Delsarte–Yudin bounds for 8 pure states on ℂP⁴ with the frame potential (1 − r²)⁵

N = 8 pure states of a system with 5 levels act as classical particles. Unit vectors x and y have the distance r = √(1 − |⟨x,y⟩|²). The energy E sums (1 − r²)⁵ over all 28 pairs, and E₀ is its minimum.

Bounds are rounded outwards (lower ones down, upper ones up). Gaps come from the printed bounds.

With t = |⟨x,y⟩|², a pair has f(t) = t⁵. The zonal polynomials of ℂP⁴ are P₁ = (5t − 1)/4, P₂ = (21t² − 12t + 1)/10, P₃ = (84t³ − 84t² + 21t − 1)/20, P₄ = (330t⁴ − 480t³ + 216t² − 32t + 1)/35, … By the addition theorem, each structure factor S_k = 1 + (1/4) Σ_pairs P_k(t) is a sum of squares. For h = Σ c_k P_k,
E = 32 c₀ − 4 h(1) + Σ_pairs (f − h) + 4 Σ_(k≥1) c_k S_k,
so E₀ ≥ 32 c₀ − 4 h(1) if h ≤ f and c₁, c₂, … ≥ 0.

Where should h touch f? The uniform moments are ⟨t^j⟩ = 1/5, 1/15, … If S₁ to S_m vanished, a particle's 7 partners would have Σ t^j = 8⟨t^j⟩ − 1 = 3/5, −7/15, … up to j = m. Rule m, the Gauss or Radau quadrature for these sums, puts w partners at each root t of a polynomial. As f's derivatives are nonnegative, its Hermite interpolant there is an h ≤ f. Each has c_k ≥ 0, and proves E₀ ≥ 4 Σ w f. The last column is the rule's own 1 + Σ w P_(m+1)(t), which no real configuration can make negative. All entries are calculated from the unrounded t and w.
m | polynomial | t (w) | f(t) | lower bound | S_(m+1)
1 | 35t − 3 | 3/35 (7) | 4.627×10⁻⁶ | 0.00012954 | 1.1
At m = 2, the rule has a root outside (0, 1). Rule 1 has S₃ = 1.1, S₄ = 0.91, S₅ = 1.1, S₆ = 0.97, S₇ = 1.0, and nothing negative up to k = 12, so by duality those degrees add nothing.

The tangent at t = 0.086 is, to 9 decimals,
h = 0.000004704 + 0.000273504(t − 0.086)
= −0.000018817 + 0.000273504t
= 0.000035884 + 0.000218803 P₁.
Here f − h = (t − 0.086)² f⁽²⁾(ξ)/2 ≥ 0, h(1) = 0.000254687 and E₀ ≥ 0.0001295.

The best of 1000 numerical descents has, numerically, 2 kinds of site (6 + 2). Its pairs lie at t = 0.08214 (×6), 0.08240 (×1), 0.08777 (×12), 0.08807 (×6), 0.09092 (×3), where f = 3.740×10⁻⁶, 3.799×10⁻⁶, 5.207×10⁻⁶, 5.298×10⁻⁶, 6.213×10⁻⁶ (at the unrounded t). Its verified energy gives 0.00012954 ≤ E₀ ≤ 0.00013916. Relative to the upper bound, the gap is 6.9% at degree 1.

Of the remaining gap of 9.62×10⁻⁶, Σ (f − h) supplies 16.8% (all shares are uncertified, and from unrounded values). Here the trial's pairs are assigned to the relaxed optimum's nearest shell in t:
r | partners, relaxed | partners, trial | share of gap
0.956 | 7.00 | 7 | 16.8%
The S_k supply 83.2%. Forbidding P_k at degree 1 adds the last column to the relative gap. A 0 means zero within the solvers' tolerance.
k | c_k | relaxed S_k | trial S_k | share of gap | loss
1 | 0.000216 | 0 | 0.0093 | 83.2% | 93%

No slack term can exceed the gap, so a ground state has every r in [0.93, 0.99] (by interval bounds on the last f − h; the trial's least is 0.953) and S₁ ≤ 9.62×10⁻⁶/(4c₁) ≤ 0.012.